Where are the electrons of Lr³⁸⁺?

The lawrencium ion Lr³⁸⁺ has 65 electrons and a fixed nucleus, with H = Σᵢ(−½∇ᵢ² − 103/rᵢ) + W (continuum, nonrelativistic, atomic units), where W sums 1/rᵢⱼ over 2080 pairs. Let n count the electrons within R of the nucleus. Bound ⟨n⟩ in an exact ground state, of energy E, for R = 0.019, 0.065, 0.17, 0.3 and 0.72 bohr.

Bounds are rounded outwards (lower ones down, upper ones up). The gap and percentages come from the printed numbers.

The Hartree–Fock determinant [Kr] 4d¹⁰ 4f¹⁴ 5s² 5p³ ⁴S° gives E ≤ −32854. So for any number t, a lower bound L on H + tn gives, in the ground state, t⟨n⟩ ≥ L − E ≥ L + 32854. Smearing the 65 electrons to Gaussians of width s lowers their repulsion, and their difference from a screening charge (charges q shaped like exp(−r²/a²)) has a positive Coulomb energy. Dropping that square gives Onsager's inequality W ≥ Σᵢu(rᵢ) − D, with u(r) = maxₛ[Σq erf(r/√(a² + s²))/r − 1/(√(2π)s)] and D = ΣΣqq′/√(π(a² + a′²)). That leaves independent electrons, whose lowest levels we add up. At t = 0, (q, a) = (2.2, 0.016), (8.3, 0.049), (19.7, 0.13), (34.1, 0.29) gives D ≤ 9335.76 (the unrounded sum of self-energies near 121, 561, 1191, 1600 and cross terms near 400, 373, 291, 1328, 1086, 2385). At a few radii, with one term for each Gaussian and the smeared electron's self-energy last, adding the terms as rounded:

r | best s | u(r) | screened charge 103 − ru
0.01 | 0.010 | 120 + 185 + 170 + 133 − 40 = 568 | 97.3
0.02 | 0.013 | 91 + 176 + 169 + 132 − 31 = 537 | 92.3
0.05 | 0.022 | 43.6 + 134.8 + 160.9 + 131.0 − 18.1 = 452.2 | 80.4
0.1 | 0.035 | 22.0 + 81.4 + 139.2 + 126.8 − 11.4 = 358.0 | 67.2
0.2 | 0.058 | 11.0 + 41.5 + 93.9 + 112.7 − 6.9 = 252.2 | 52.6
0.5 | 0.15 | 4.40 + 16.60 + 39.39 + 66.13 − 2.66 = 123.86 | 41.1
1 | 0.40 | 2.20 + 8.30 + 19.68 + 33.96 − 1.00 = 63.14 | 39.9

Lower bounds on the filled levels of −½∇² − 103/r + u are 1s² −4751.59, 2s² −889.57, 2p⁶ −867.54, 3s² −269.73, 3p⁶ −258.34, 3d¹⁰ −236.61, 4s² −106.05, 4p⁶ −100.45, 4d¹⁰ −89.80, 4f¹⁴ −74.88, 5s² −54.78, 5p³ −52.17, so E ≥ −23970.35 − 9335.76 ≥ −33307. That gap, 453 or 1.4% of the upper bound's size, gets divided by t, so t can't be small, while a large t distorts the atom.

The term tn is a barrier of radius R for t > 0, which bounds the count from below, and a well for t < 0, which bounds it from above. The screening is refitted each time. The table has the best t tried from a round series, and, if that gives information, a smaller and a larger one.

R | t | L | count
0.019 | 1000 | −31431 | ≥ 1.4
0.019 | 2000 | −29731 | ≥ 1.5
0.019 | 5000 | −25908 | ≥ 1.3
0.019 | −1000 | −35367 | ≤ 2.6
0.019 | −2000 | −37637 | ≤ 2.4
0.019 | −5000 | −46321 | ≤ 2.7
0.065 | 200 | −31393 | ≥ 7.3
0.065 | 500 | −28847 | ≥ 8.0
0.065 | 1000 | −25696 | ≥ 7.1
0.065 | −200 | −35405 | ≤ 12.8
0.065 | −500 | −38963 | ≤ 12.3
0.065 | −1000 | −46161 | ≤ 13.4
0.17 | 70 | −31392 | ≥ 20.8
0.17 | 150 | −29400 | ≥ 23.0
0.17 | 300 | −26471 | ≥ 21.2
0.17 | −70 | −35402 | ≤ 36.4
0.17 | −150 | −38079 | ≤ 34.9
0.17 | −300 | −43902 | ≤ 36.9
0.3 | 30 | −31975 | ≥ 29.3
0.3 | 70 | −30430 | ≥ 34.6
0.3 | 150 | −27841 | ≥ 33.4
0.3 | −50 | −35807 | ≤ 59.1
0.3 | −100 | −38516 | ≤ 56.7
0.3 | −200 | −44513 | ≤ 58.3
0.72 | 30 | −31423 | ≥ 47.7
0.72 | 70 | −29143 | ≥ 53.0
0.72 | 150 | −26037 | ≥ 45.4
0.72 | −1000 | −98264 | ≤ 65.5 (no information)

For the barrier of height 2000 and radius 0.019, (q, a) = (2.6, 0.02), (12.1, 0.064), (27.4, 0.18), (22.4, 0.34) gives D ≤ 9108.86 and, per electron, the lower bounds 1s² −3406.61, 2p⁶ −812.43, 2s² −781.80, 3s² −246.72, 3p⁶ −244.97, 3d¹⁰ −239.84, 4s² −99.60, 4p⁶ −96.69, 4d¹⁰ −90.83, 4f¹⁴ −75.97, 5s² −52.37, 5p³ −50.72, so H + tn ≥ −20621.18 − 9108.86 ≥ −29731. Hence ⟨n⟩ ≥ (−29731 + 32854)/2000 ≥ 1.5.

For the well of depth 2000 and radius 0.019, (q, a) = (2.2, 0.014), (6.4, 0.039), (18.7, 0.11), (37.1, 0.28) gives D ≤ 9623.88 and, per electron, the lower bounds 1s² −6291.49, 2p⁶ −973.74, 2s² −962.72, 3s² −284.89, 3p⁶ −283.29, 3d¹⁰ −233.02, 4s² −110.17, 4p⁶ −107.42, 4d¹⁰ −88.70, 4f¹⁴ −73.90, 5s² −56.13, 5p³ −54.48, so H + tn ≥ −28012.74 − 9623.88 ≥ −37637. Hence ⟨n⟩ ≤ (−37637 + 32854)/(−2000) ≤ 2.4.

Taking the best rows, and that the count lies between 0 and 65:

R | subshells with ⟨r⟩ < R | determinant's count | certified count | enclosed charge 103 − ⟨n⟩
0.019 | 1s | 2.0 | 1.5 to 2.4 | 100.6 to 101.5
0.065 | 1s 2s 2p | 9.9 | 8.0 to 12.3 | 90.7 to 95.0
0.17 | 1s 2s 2p 3s 3p 3d | 28.2 | 23.0 to 34.9 | 68.1 to 80.0
0.3 | 1s 2s 2p 3s 3p 3d 4d 4f | 46.2 | 34.6 to 56.7 | 46.3 to 68.4
0.72 | 1s 2s 2p 3s 3p 3d 4s 4p 4d 4f 5s 5p | 64.0 | 53.0 to 65.0 | 38.0 to 50.0

The intervals span 45%, 43%, 42%, 48% and 19% of the determinant's counts. On average at most 12.0 electrons lie beyond 0.72 bohr.